A donor with mass ratio 2 in a magnetic field of 0.8, m = −1: a lower bound from the local energy, built term by term

An electron moves at distance r from a charge 1 fixed at the origin, and at distance ρ from the z axis. Its mass is 2 along z and 1 across, so throughout, the z terms of ∇² and of products of gradients are divided by 2. A magnetic field of strength 0.8 is parallel to z. In the symmetric gauge, and with spin left out, it adds 0.8²/8 times the squared distance from the axis, and 0.8/2 times the angular momentum about it. E is the lowest level with angular momentum −1 about the z axis. In the crystal's effective atomic units
  H = −∇²/2 + V, with V = −1/r − 2/5 + 2ρ²/25.
A large variational calculation gives E ≈ −0.061263 (computed), and the continuum for this symmetry starts at 0.4. The task is to prove a lower bound without a basis set.

The configurations are 0 ≤ ρ ≤ r. The lowest state is unique and has no nodes beyond those that its symmetry forces, so it is χ times a function of r and ρ, where χ = x − iy. As ∇²χ = 0, ∇²(χf) = χΔf, where Δf = ∇²f + 2∇χ·∇f/χ. Then
  |∇r|² = 1/2 + ρ²/(2r²), |∇ρ|² = 1, ∇r·∇ρ = ρ/r, Δr = 4/r − ρ²/(2r³), Δρ = 3/ρ.

The local energy of φ = χ exp(−S) is
  W = Hφ/φ = V + ΔS/2 − |∇S|²/2.
For any state ψ of this form, integration by parts gives ⟨ψ|H − W|ψ⟩ = ∫|∇ψ − ψ∇φ/φ|²/2 ≥ 0, so E ≥ inf W (Barta's inequality). Here S must be finite inside the region. It may have cusps, but no kink across a surface, which would add a delta function to W. W is concave in the coefficients of S, so optimizing them is a convex problem with one constraint for each configuration, and only a few constraints are active. Adding a multiple of f to S changes W at the rate Δf/2 − ∇S·∇f. It can raise the best bound by at most its coefficient times the sum of these rates, weighted by the active constraints' Lagrange multipliers. Limits are for ε → 0⁺. Where W diverges, the constraint is that its leading coefficient is not negative, and the rates are those of that coefficient. The rates use the printed coefficients. Multipliers and optimized values are only computed. The multipliers add up to 1, apart from those where W diverges, and negligible ones are left out. “Proved” means that W ≥ the bound, with its denominators cleared, was verified rigorously for all configurations by Bernstein subdivision. Proved bounds are rounded down, and the gaps and their percentages come from the bounds and E as printed.

Start with S = αr, for which
  W = (2α − 1)/r − αρ²/(4r³) − α²/4 − 2/5 − α²ρ²/(4r²) + 2ρ²/25.
With α = 0.6, E ≥ −0.49 is proved, which leaves a gap of 0.43 to the computed E.
At the optimum, the active constraints are:
  (1) r = 1/ε, ρ = 0 (far away, along the axis): W → −α²/4 − 2/5, multiplier 0.89
  (2) r = 0.6, ρ = 0.6 (perpendicular to the axis): W = −α²/2 + 35α/12 − 3821/1875, multiplier 0.11
Constraint (2) lies on r = ρ, where
  W = (7α − 4)/(4ρ) − α²/2 − 2/5 + 2ρ²/25.

Each new term comes from a scan of simple ones, with constants sized from the variational wave function. Every candidate in turn is added, with all the coefficients roughly optimized, and one is picked by how much of the gap it closes, with a penalty for a long Δf. The other candidates shown are sampled afterwards, favouring those that gain, but leaving out any that beat it or nearly tie. Pairs of the candidates shown are tried too, though some may be skipped. A pair is kept only if it looks clearly better than those tried that include the term picked and have no tiny coefficient. The search also tries dropping a term that it added earlier, or changing any constant in it. These tries are reported only when they are adopted.

Round 1. About 60 candidates are tried for a term βf, including these:
  f = ρ, Δf = 3/ρ. It makes εW → 3β/2 at r = 2 + ε, ρ = ε, so β ≥ 0.
  f = ρ⁴/(r³(0.5 + r)), Δf = 24ρ²/(r³(0.5 + r)) − 30ρ⁴/(r⁵(0.5 + r)) + 15ρ⁶/(2r⁷(0.5 + r)) − 9ρ⁴/(r⁴(0.5 + r)²) + 7ρ⁶/(2r⁶(0.5 + r)²) + ρ⁴/(r³(0.5 + r)³) + ρ⁶/(r⁵(0.5 + r)³).
  f = r²ρ²/(5 + r²), Δf = 8r²/(5 + r²) + 17ρ²/(5 + r²) − 21r²ρ²/(5 + r²)² − 4ρ⁴/(5 + r²)² + 4r⁴ρ²/(5 + r²)³ + 4r²ρ⁴/(5 + r²)³.
  f = r²ρ²/(20 + r²), Δf = 8r²/(20 + r²) + 17ρ²/(20 + r²) − 21r²ρ²/(20 + r²)² − 4ρ⁴/(20 + r²)² + 4r⁴ρ²/(20 + r²)³ + 4r²ρ⁴/(20 + r²)³.
  f = ρ⁴/(r³(5 + r)), Δf = 24ρ²/(r³(5 + r)) − 30ρ⁴/(r⁵(5 + r)) + 15ρ⁶/(2r⁷(5 + r)) − 9ρ⁴/(r⁴(5 + r)²) + 7ρ⁶/(2r⁶(5 + r)²) + ρ⁴/(r³(5 + r)³) + ρ⁶/(r⁵(5 + r)³).
  f = ln(2 + r²), Δf = 9/(2 + r²) − 2r²/(2 + r²)² − 2ρ²/(2 + r²)².
  f = rρ²/(2 + r), Δf = 8r/(2 + r) + 8ρ²/(r(2 + r)) − ρ⁴/(2r³(2 + r)) − ρ⁴/(2r²(2 + r)²) − 9ρ²/(2 + r)² + rρ²/(2 + r)³ + ρ⁴/(r(2 + r)³).
With all the coefficients optimized again:
  f | rates at (1), (2) | weighted sum | best β | bound
  ρ | +∞, 1.9 | +∞ | 0.18 | −0.254
  ρ⁴/(r³(0.5 + r)) | 0, −0.93 | −0.10 | no gain (meaning under about 1% of what is left to gain)
  r²ρ²/(5 + r²) | 4, 0.69 | 3.6 | 0.13 | −0.106
  r²ρ²/(20 + r²) | 4, 0.19 | 3.6 | 0.16 | −0.142
  ρ⁴/(r³(5 + r)) | 0, 0.043 | 0.0047 | no gain
  ln(2 + r²) | 0, 1.5 | 0.17 | 0.25 | −0.482
  rρ²/(2 + r) | 4, 1.3 | 3.7 | 0.18 | −0.114
Keep r²ρ²/(5 + r²), so that S = αr + βr²ρ²/(5 + r²).
With β = 0.126 and α = 0.78, E ≥ −0.107 is proved, which leaves a gap of 0.046.
At the optimum, the active constraints are:
  (1) r = 1.22, ρ = 1.22 (perpendicular to the axis): multiplier 0.54
  (2) r = 2.56, ρ = 2.56 (perpendicular to the axis): multiplier 0.46

Round 2. About 60 candidates are tried for a term γf, including these:
  f = ρ²/(r(5 + r)), Δf = 8/(r(5 + r)) − 7ρ²/(r³(5 + r)) + 3ρ⁴/(2r⁵(5 + r)) − 7ρ²/(r²(5 + r)²) + 3ρ⁴/(2r⁴(5 + r)²) + ρ²/(r(5 + r)³) + ρ⁴/(r³(5 + r)³).
  f = r²/(2 + r), Δf = 9/(2 + r) − 6r/(2 + r)² − 3ρ²/(2r(2 + r)²) + r²/(2 + r)³ + ρ²/(2 + r)³.
  f = ρ⁴/r², Δf = 24ρ²/r² − 21ρ⁴/r⁴ + 4ρ⁶/r⁶.
  f = ρ⁴/(0.5 + r)⁴, Δf = 24ρ²/(0.5 + r)⁴ − 48ρ⁴/(r(0.5 + r)⁵) + 2ρ⁶/(r³(0.5 + r)⁵) + 10ρ⁶/(r²(0.5 + r)⁶) + 10ρ⁴/(0.5 + r)⁶.
With all the coefficients optimized again:
  f | rates at (1), (2) | weighted sum | best γ | bound
  ρ²/(r(5 + r)) | −0.018, −0.092 | −0.052 | −0.19 | −0.096
  r²/(2 + r) | 0.45, −0.46 | 0.031 | 0.17 | −0.102
  ρ⁴/r² | 1.3, −3.2 | −0.77 | −0.036 | −0.081
  ρ⁴/(0.5 + r)⁴ | −0.096, −0.18 | −0.13 | −0.16 | −0.087
Keep ρ⁴/r², so that S = αr + βr²ρ²/(5 + r²) + γρ⁴/r².
With γ = −0.036, β = 0.16 and α = 0.832, E ≥ −0.082 is proved, which leaves a gap of 0.021.
At the optimum, the active constraints are:
  (1) r = 1.5, ρ = 1.3 (at 60° to the axis): multiplier 0.67
  (2) r = 2.8, ρ = 2.8 (perpendicular to the axis): multiplier 0.33

Round 3. About 60 candidates are tried for a term δf, including these:
  f = ρ²/(0.5 + ρ), Δf = 8/(0.5 + ρ) − 7ρ/(0.5 + ρ)² + 2ρ²/(0.5 + ρ)³.
  f = ln(5 + r²), Δf = 9/(5 + r²) − 2r²/(5 + r²)² − 2ρ²/(5 + r²)².
  f = ln(3 + r² − ρ²), Δf = (3 − r² + ρ²)/(3 + r² − ρ²)².
Two more from the sample are left out, because their weighted sums of rates are unreliable.
With all the coefficients optimized again:
  f | rates at (1), (2) | weighted sum | best δ | bound
  ρ²/(0.5 + ρ) | 0.34, −0.83 | −0.046 | −0.016 | −0.0807
  ln(5 + r²) | 0.20, −0.35 | 0.019 | 0.15 | −0.0788
  ln(3 + r² − ρ²) | −0.0055, 0.17 | 0.052 | 0.17 | −0.0780
Keep ln(3 + r² − ρ²), so that S = αr + βr²ρ²/(5 + r²) + γρ⁴/r² + δ ln(3 + r² − ρ²).
With δ = 0.17, γ = −0.007, β = 0.135 and α = 0.778, E ≥ −0.0783 is proved, which leaves a gap of 0.017.
At the optimum, the active constraints are:
  (1) r = 2.7, ρ = 2.5 (at 68° to the axis): multiplier 0.51
  (2) r = 1.1, ρ = 1.1 (perpendicular to the axis): multiplier 0.33
  (3) r = 1.9, ρ = 1.3 (at 43° to the axis): multiplier 0.16

Round 4. About 55 candidates are tried for a term ηf, including these:
  f = ln(2 + r²).
  f = ρ²/(r(0.5 + r)), Δf = 8/(r(0.5 + r)) − 7ρ²/(r³(0.5 + r)) + 3ρ⁴/(2r⁵(0.5 + r)) − 7ρ²/(r²(0.5 + r)²) + 3ρ⁴/(2r⁴(0.5 + r)²) + ρ²/(r(0.5 + r)³) + ρ⁴/(r³(0.5 + r)³).
  f = ρ³/(0.5 + r)², Δf = 15ρ/(0.5 + r)² − 20ρ³/(r(0.5 + r)³) + ρ⁵/(r³(0.5 + r)³) + 3ρ⁵/(r²(0.5 + r)⁴) + 3ρ³/(0.5 + r)⁴.
  f = ln(1 + ρ²), Δf = 8/(1 + ρ²) − 4ρ²/(1 + ρ²)².
With all the coefficients optimized again:
  f | rates at (1), (2), (3) | weighted sum | best η | bound
  ln(2 + r²) | −0.38, 0.57, 0.13 | 0.015 | 0.25 | −0.0752
  ρ²/(r(0.5 + r)) | −0.10, −0.26, 0.20 | −0.10 | −0.025 | −0.0765
  ρ³/(0.5 + r)² | −0.53, 0.36, 0.64 | −0.049 | −0.019 | −0.0775
  ln(1 + ρ²) | −0.53, 0.45, 0.34 | −0.067 | −0.014 | −0.0774
Keep ln(2 + r²), so that S = αr + βr²ρ²/(5 + r²) + γρ⁴/r² + δ ln(3 + r² − ρ²) + η ln(2 + r²).
With η = 0.25, δ = 0.13, γ = −0.009, β = 0.149 and α = 0.575, E ≥ −0.0755 is proved, which leaves a gap of 0.014.
At the optimum, the active constraints are:
  (1) r = 2.61, ρ = 2.52 (at 75° to the axis): multiplier 0.5
  (2) r = 1.77, ρ = 1.27 (at 46° to the axis): multiplier 0.36
  (3) r = 0.9, ρ = 0.9 (perpendicular to the axis): multiplier 0.14

Round 5. About 55 candidates are tried for a term ζf, including these:
  f = ρ³/(5 + r), Δf = 15ρ/(5 + r) − 10ρ³/(r(5 + r)²) + ρ⁵/(2r³(5 + r)²) + ρ⁵/(r²(5 + r)³) + ρ³/(5 + r)³.
  f = rρ²/(20 + r²), Δf = 8r/(20 + r²) + 8ρ²/(r(20 + r²)) − ρ⁴/(2r³(20 + r²)) − 19rρ²/(20 + r²)² − 2ρ⁴/(r(20 + r²)²) + 4r³ρ²/(20 + r²)³ + 4rρ⁴/(20 + r²)³.
  f = ρ², Δf = 8.
  f = rρ²/(5 + r), Δf = 8r/(5 + r) + 8ρ²/(r(5 + r)) − ρ⁴/(2r³(5 + r)) − ρ⁴/(2r²(5 + r)²) − 9ρ²/(5 + r)² + rρ²/(5 + r)³ + ρ⁴/(r(5 + r)³).
  f = r²/(5 + r), Δf = 9/(5 + r) − 6r/(5 + r)² − 3ρ²/(2r(5 + r)²) + r²/(5 + r)³ + ρ²/(5 + r)³.
  f = ρ²/(r(0.5 + r)).
The rates are left out, because not all their weighted sums are reliable.
With all the coefficients optimized again:
  f | best ζ | bound
  ρ³/(5 + r) | no gain
  rρ²/(20 + r²) | −0.17 | −0.0749
  ρ² | no gain
  rρ²/(5 + r) | 0.11 | −0.0727
  r²/(5 + r) | 0.073 | −0.0750
  ρ²/(r(0.5 + r)) | no gain
Keep rρ²/(5 + r), so that S = αr + βr²ρ²/(5 + r²) + γρ⁴/r² + δ ln(3 + r² − ρ²) + η ln(2 + r²) + ζrρ²/(5 + r).
With ζ = 0.1, η = 0.22, δ = 0.17, γ = −0.005, β = 0.095 and α = 0.575, E ≥ −0.0731 is proved, which leaves a gap of 0.012.

In all, S = 0.575r + 0.095r²ρ²/(5 + r²) − 0.005ρ⁴/r² + 0.17 ln(3 + r² − ρ²) + 0.22 ln(2 + r²) + 0.1rρ²/(5 + r)
gives E ≥ −0.0731. The gap is 2.8% of the first one, and 2.6% of the binding energy. Optimized, all the terms give −0.0727, and leaving out one that was added earlier would give:
  without r²ρ²/(5 + r²): −0.090
  without ρ⁴/r²: −0.0757
  without ln(3 + r² − ρ²): −0.0790
  without ln(2 + r²): −0.0760